Bose–Hubbard model on the four-dimensional hypercubic lattice at filling 1/2

Each site of the infinite four-dimensional hypercubic lattice holds any number of bosons, n = b†b. A site has 8 neighbours.
H = −Σ_⟨ij⟩ K_ij + Σ u_i, with K_ij = b_i†b_j + h.c. and u = 50n(n − 1).
Bound e, the lowest energy per site at mean density ⟨n⟩ = 1/2.

Bounds and percentage ranges are rounded outwards (lower ends down, upper ends up). Gaps and other percentages come from the printed numbers.

Anderson's bound writes H as a sum of overlapping cluster Hamiltonians h, each at least its lowest level. Single bonds need no chemical potential here. Each h conserves N = Σ n, so small N can be diagonalized (levels at or near the minimum are rounded down, to certified floors). For the tail of large N, h is bounded by a sum of one-site floors, since ±K_ij ≤ n_i + n_j.
A bond has h = −K₁₂ + (1/8)(u₁ + u₂). On |1, 1⟩, |2, 0⟩ (symmetrized) it is [0, −2; −2, 25/2]. For N = 0…2 the lowest levels are 0, −1.0001, −0.312. For whole n the floor is 6.25n² − 7.25n ≥ 10n − 11 on each end, so h ≥ 10N − 22, which is at least 8 from N = 3 on. So e ≥ 4 × (−1.0001) ≥ −4.001.

For the star of bonds around a site, let h be 0.49u + 0.42n at the centre, plus the mean of 0.51u + 0.34n − 4K over its 8 neighbours. For N = 0…9 the lowest levels are 0, −1.196, −1.67, −1.935, −2.0576, −2.0579, −1.936, −1.672, −1.2, 0.043. For whole n the floor is 24.5n² − 28.08n ≥ 5.8n − 9.38 on the centre and 3.1875n² − 3.645n ≥ 5.8n − 6.2575 on each of 8 tips, so h ≥ 5.8N − 59.44, which is at least −1.44 from N = 10 on. The stars add up to H with u replaced by u + 0.76n, so e ≥ −0.38 − 2.0579 ≥ −2.438.

Trial states bound e from above. The best Gutzwiller product of one-site states that was found has probabilities P(0), P(1), … ≈ 0.502, 0.496, 0.002, <0.001, … with |⟨b⟩| = 0.54. From its unrounded amplitudes, on-site energy 0.169 and hopping −2.334 give e ≤ −2.165. Products of clusters of 2 sites, holding 1/8 of the bonds, give −2.174. Those of 4 sites, holding 1/4 of the bonds, give −2.184.

In the table, a cluster's bonds first have equal weights within a class, each with its share of its ends. Then each u, n and bond gets its own weight. The chemical potential is optimized for every entry. Sectors up to the listed N are certified one by one, on symmetric states, which hold the lowest level by Perron–Frobenius. Gaps from the reweighted bounds to −2.184 are relative to T = 2.35, the size of the hopping energy in the cluster product.
clusters | sites | N ≤ | states in the largest sector | e ≥ (equal) | e ≥ (reweighted) | gap | seconds
bonds | 2 | 24 | 13 | −4.001 | −4.001 | 77% | 0.06
4-rings | 4 | 6 | 16 | −2.976 | −2.976 | 34% | 0.02
stars | 9 | 13 | 347 | −2.438 | −2.438 | 11% | 0.2

For the stars, leaving the weights of n or of u unoptimized gives −2.438 or −2.438. With all weights free, also making equivalent sites agree on every P(n) up to n = 4 adds nothing visible. At the reweighted optimum (−2.438) the 9-site cluster has N = 4 and 5 with weights 0.50 and 0.50, and P(n) ≈ 0.502, 0.496, 0.002, <0.001, … on a site of degree 8, against 0.502, 0.496, 0.002, <0.001, … in the cluster product. Thus −2.438 ≤ e ≤ −2.184, and the Gutzwiller bound is too high by 0.80% to 12% of T.

With the hopping scaled by s, using reweighted stars:
s | e ≥ | Gutzwiller e ≤ | its largest |⟨b⟩|
1/4 | −0.573 | −0.510 | 0.51
1/2 | −1.172 | −1.040 | 0.52
3/4 | −1.794 | −1.592 | 0.53
5/4 | −3.103 | −2.759 | 0.55
3/2 | −3.787 | −3.374 | 0.56
2 | −5.211 | −4.667 | 0.58
As e is concave in s, the true hopping energy at s = 1 is at least (−5.211 + 2.184)/1 = −3.027 and at most (−2.184 + 0.573)/0.75 = −2.148.